Three-index conditions on a few orbitals: SnH₂⁺ with Sn–H at 3.5 Å, (5e, 6o)

The model geometry is C2v, with these bond lengths in Å: each Sn–H 1.73. Angle: H1–Sn–H2 120°. From there Sn–H1 and Sn–H2 are set to 3.5 Å, the pieces moving rigidly. H is the Coulomb Hamiltonian of 5 electrons in the 6 natural orbitals of a ²A₁ CASSCF/def2-TZVP (core potential on Sn) solution, with 9 inner orbitals (4 a₁, 1 a₂, 2 b₁, 2 b₂) kept full. This finite model is defined by its integrals in double precision, and its lower bounds say nothing about the continuum.

Orbitals (C2v labels; main atomic weights):
1 (a₁): Sn 5s
2 (b₂): σ(Sn–H); Sn 5p 52%, H 1s 47%
3 (a₁): nonbonding; H 1s 97%
4 (b₂): σ*(Sn–H); H 1s 52%, Sn 5p 46%
5 (a₁): Sn 5p
6 (b₁): Sn 5pπ

The determinant Φ with occupations |221000⟩ and unpaired spins up lies at −213.9254 hartree. E is H's lowest doublet eigenvalue, in millihartree (mEh) from there, and −E will be called the correlation energy. On which orbitals must T1 and T2′ be imposed to mend the DQG lower bound?

Energy bounds are rounded outwards (lower ones down, upper ones up). The gaps and percentages that follow come from the printed numbers.

⟨H⟩ is linear in the one- and two-electron density matrices (the moments), so its minimum under conditions that every state obeys is a lower bound, here certified in interval arithmetic. The minimizing moments are called the optimum. With annihilators a, occupations n = a†a and their total N, ⟨B†B⟩ ≥ 0 for any linear combination B of monomials aa (D), a†a† (Q) or a†a (G). For aaa (T1) or a†aa (T2), the three-electron terms cancel in ⟨B†B + BB†⟩ ≥ 0. T2′ is ⟨B†B + CC†⟩ ≥ 0, where C is of type a†aa and B adds single annihilators to it. With S_z = S = 1/2, the sum rules are ⟨X(N↑ − 3)⟩ = ⟨X(N↓ − 2)⟩ = ⟨XS₊⟩ = 0 for X = 1 or a†a.

Full CI (59 ²A₁ functions) gives a state Ψ with the leading weights |221000⟩ 0.541, |211100⟩ 0.218, |201200⟩ 0.204, |021002⟩ 0.0082, |021020⟩ 0.0077, |011102⟩ 0.0033 and occupations 1.941, 1.344, 1.000, 0.650, 0.036, 0.030. With such a weight, Φ may lie well above the Hartree–Fock determinant, which would make relative gaps look smaller. Another doublet lies only about 6.8 mEh higher, so an optimum may resemble a mixture of states more than Ψ. Ψ proves E ≤ −186.2377 and is numerically exact, so a lower bound's gap to that is its own slack. DQG gives E ≥ −190.79 in 0.2 s, a gap of 4.5523 mEh, or 2.4% of the correlation energy.

Restricted to k orbitals, T1 and T2′ are matrices with one row for each operator, or C(2k,3) + 2k C(2k,2) + 2k rows. The DQG optimum, with (uncertified) occupations 1.920, 1.336, 1.002, 0.642, 0.055, 0.045, violates them by over 10⁻⁵ on 10 of the 15 pairs, 20 of the 20 triples and 15 of the 15 quadruples of orbitals. An eigenvalue is the least value of a condition's mean square over B with coefficients of norm 1. Each line below adds the conditions on one of the most violated sets to DQG, or on all sets of a size at once, as separate matrices.
orbitals | rows | lowest eigenvalue | E ≥ | DQG gap closed
{3,6} | 32 | −0.011 | −190.69 | 2.2%
{1,3} | 32 | −0.0063 | −190.15 | 14%
{1,2,4} | 116 | −0.020 | −189.96 | 18%
{2,4,6} | 116 | −0.016 | −190.43 | 7.9%
{3,5,6} | 116 | −0.011 | −190.42 | 8.1%
{1,2,3,4} | 288 | −0.025 | −189.21 | 35%
{1,2,4,5} | 288 | −0.025 | −188.47 | 51%
{1,2,4,6} | 288 | −0.020 | −189.65 | 25%
{2,3,4,6} | 288 | −0.018 | −190.33 | 10%
all pairs | 480 | – | −189.91 | 19%
all triples | 2320 | – | −188.45 | 51%
all quadruples | 4320 | – | −187.160 | 80%

Now grow the best of those quadruples, 1 [Sn 5s], 2 [σ(Sn–H)], 4 [σ*(Sn–H)] and 5 [Sn 5p], by adding each time the orbital that exposes the lowest eigenvalue. The DQG optimum violates T1 on the set. Take B₁ = a₅↓a₂↓a₁↑ and B₂ = a₅↓a₄↑a₁↓ (braces are anticommutators).
rounded mean of | Ψ | DQG
{B₁†, B₁} = n₁↑n₂↓n₅↓ + (1−n₁↑)(1−n₂↓)(1−n₅↓) = 1 − n₁↑ − n₂↓ − n₅↓ + n₁↑n₂↓ + n₁↑n₅↓ + n₂↓n₅↓ | 0.006 | 0.008
{B₂†, B₂} = n₁↓n₄↑n₅↓ + (1−n₁↓)(1−n₄↑)(1−n₅↓) | 0.010 | 0.003
{B₁†, B₂} = [n₅↓ + (1−n₅↓)]a†₁↑a†₂↓a₄↑a₁↓ = a†₁↑a†₂↓a₄↑a₁↓ | 0.000 | 0.010
In the last column the cross term's size exceeds the Cauchy–Schwarz limit √(0.008×0.003) = 0.005. For B = B₁ − B₂, ⟨B†B + BB†⟩ = 0.008 + 0.003 − 2×0.010 = −0.009, against 0.016 in Ψ.
The DQG optimum violates T2′ on the set. Take B₁ = n₁↑a₂↓, B₂ = n₁↓a₂↓ and B₃ = a†₁↑a₄↑a₁↓.
rounded mean of | Ψ | DQG
{B₁†, B₁} = n₁↑n₂↓ + n₁↑(1−n₂↓) = n₁↑ | 0.970 | 0.960
{B₂†, B₂} = n₁↓n₂↓ + n₁↓(1−n₂↓) | 0.970 | 0.960
{B₃†, B₃} = (1−n₁↑)n₁↓n₄↑ + n₁↑(1−n₁↓)(1−n₄↑) | 0.001 | −0.004
{B₁†, B₂} = n₁↑n₁↓n₂↓ + n₁↑n₁↓(1−n₂↓) = n₁↑n₁↓ | 0.970 | 0.960
{B₁†, B₃} = −a†₁↑a†₂↓a₁↑a†₁↑a₄↑a₁↓ = −a†₁↑a†₂↓a₄↑a₁↓ | 0.000 | −0.010
{B₂†, B₃} = −a†₁↑a₄↑a₁↓a†₁↓a†₂↓a₁↓ = a†₁↑a†₂↓a₄↑a₁↓ | 0.000 | 0.010
The last column's −0.004 for B₃ is already impossible, and the cross terms make it worse. For B = B₁ − B₂ + B₃, ⟨B†B + BB†⟩ = 0.960 + 0.960 − 0.004 − 2×0.960 − 2×0.010 − 2×0.010 = −0.044, against 0.001 in Ψ. With 288 rows on {1,2,4,5} (0.2 s), E ≥ −188.47: 51% of the DQG gap is closed.

Adding orbital 3 or 6 would expose an eigenvalue of −0.020 or −0.011, so 3 [nonbonding] is next. The previous optimum violates T1 on the enlarged set. Take B₁ = a₅↑a₃↓a₃↑ and B₂ = a₅↑a₃↑a₁↓.
rounded mean of | Ψ | optimum
{B₁†, B₁} = n₃↑n₃↓n₅↑ + (1−n₃↑)(1−n₃↓)(1−n₅↑) = 1 − n₃↑ − n₃↓ − n₅↑ + n₃↑n₃↓ + n₃↑n₅↑ + n₃↓n₅↑ | 0.0036 | 0.0177
{B₂†, B₂} = n₁↓n₃↑n₅↑ + (1−n₁↓)(1−n₃↑)(1−n₅↑) | 0.0056 | 0.0051
{B₁†, B₂} = −[n₃↑n₅↑ − (1−n₃↑)(1−n₅↑)]a†₃↓a₁↓ = (1 − n₃↑ − n₅↑)a†₃↓a₁↓ | 0.0000 | −0.0152
In the last column the cross term's size exceeds the Cauchy–Schwarz limit √(0.0177×0.0051) = 0.0095. For B = B₁ + B₂, ⟨B†B + BB†⟩ = 0.0177 + 0.0051 − 2×0.0152 = −0.0076, against 0.0092 in Ψ.
The previous optimum violates T2′ on the enlarged set. Take B₁ = a†₁↑a₃↓a₃↑ and B₂ = a†₁↑a₃↑a₁↓.
rounded mean of | Ψ | optimum
{B₁†, B₁} = (1−n₁↑)n₃↑n₃↓ + n₁↑(1−n₃↑)(1−n₃↓) = n₁↑ − n₁↑n₃↑ − n₁↑n₃↓ + n₃↑n₃↓ | 0.004 | 0.021
{B₂†, B₂} = (1−n₁↑)n₁↓n₃↑ + n₁↑(1−n₁↓)(1−n₃↑) | 0.001 | 0.003
{B₁†, B₂} = −[(1−n₁↑)n₃↑ − n₁↑(1−n₃↑)]a†₃↓a₁↓ = (n₁↑ − n₃↑)a†₃↓a₁↓ | 0.000 | −0.014
In the last column the cross term's size exceeds the Cauchy–Schwarz limit √(0.021×0.003) = 0.008. For B = B₁ + 2B₂, ⟨B†B + BB†⟩ = 0.021 + 4×0.003 − 4×0.014 = −0.023, against 0.008 in Ψ. With 580 rows on {1,2,3,4,5} (0.6 s), E ≥ −187.142: 80% of the DQG gap is closed.

Orbital 6 [Sn 5pπ] comes last. The previous optimum violates T1 on the enlarged set. Take B₁ = a₆↑a₅↓a₅↑ and B₂ = a₆↑a₁↓a₁↑.
rounded mean of | Ψ | optimum
{B₁†, B₁} = n₅↑n₅↓n₆↑ + (1−n₅↑)(1−n₅↓)(1−n₆↑) = 1 − n₅↑ − n₅↓ − n₆↑ + n₅↑n₅↓ + n₅↑n₆↑ + n₅↓n₆↑ | 0.9635 | 0.9592
{B₂†, B₂} = n₁↑n₁↓n₆↑ + (1−n₁↑)(1−n₁↓)(1−n₆↑) | 0.0143 | 0.0144
{B₁†, B₂} = [n₆↑ + (1−n₆↑)]a†₅↑a†₅↓a₁↓a₁↑ = a†₅↑a†₅↓a₁↓a₁↑ | −0.1159 | −0.1205
In the last column the cross term's size exceeds the Cauchy–Schwarz limit √(0.9592×0.0144) = 0.1175. For B = B₁ + 8B₂, ⟨B†B + BB†⟩ = 0.9592 + 64×0.0144 − 16×0.1205 = −0.0472, against 0.0243 in Ψ.
The previous optimum violates T2′ on the enlarged set. Take B₁ = n₆↑a₂↓, B₂ = n₆↓a₂↓ and B₃ = a†₆↑a₆↓a₄↑.
rounded mean of | Ψ | optimum
{B₁†, B₁} = n₂↓n₆↑ + (1−n₂↓)n₆↑ = n₆↑ | 0.015 | 0.018
{B₂†, B₂} = n₂↓n₆↓ + (1−n₂↓)n₆↓ | 0.015 | 0.017
{B₃†, B₃} = n₄↑(1−n₆↑)n₆↓ + (1−n₄↑)n₆↑(1−n₆↓) | 0.000 | 0.001
{B₁†, B₂} = n₂↓n₆↑n₆↓ + (1−n₂↓)n₆↑n₆↓ = n₆↑n₆↓ | 0.015 | 0.017
{B₁†, B₃} = a†₂↓a†₆↑a₆↑a†₆↑a₆↓a₄↑ = a†₂↓a†₆↑a₆↓a₄↑ | 0.000 | 0.007
{B₂†, B₃} = a†₆↑a₆↓a₄↑a†₂↓a†₆↓a₆↓ = −a†₂↓a†₆↑a₆↓a₄↑ | 0.000 | −0.007
For B = B₁ − B₂ − B₃, the last column gives ⟨B†B + BB†⟩ = 0.018 + 0.017 + 0.001 − 2×0.017 − 2×0.007 − 2×0.007 = −0.026, against 0.000 in Ψ. With 1,024 rows on {1,2,3,4,5,6} (0.9 s), E ≥ −186.2771: 99.1% of the DQG gap is closed, and 0.0394 mEh (0.021% of the correlation energy) is left.

Leaving one orbital out loses part of the full gain, from DQG to T1 and T2′ on all orbitals:
orbital | occupation in Ψ | E ≥ | share of the full gain lost
1 [Sn 5s] | 1.941 | −189.70 | 76%
2 [σ(Sn–H)] | 1.344 | −188.82 | 56%
3 [nonbonding] | 1.000 | −187.702 | 32%
4 [σ*(Sn–H)] | 0.650 | −188.86 | 57%
5 [Sn 5p] | 0.036 | −188.66 | 53%
6 [Sn 5pπ] | 0.030 | −187.142 | 19%

So 4 of the 6 orbitals, with 28% of the rows, bring 51% of what all 6 gain.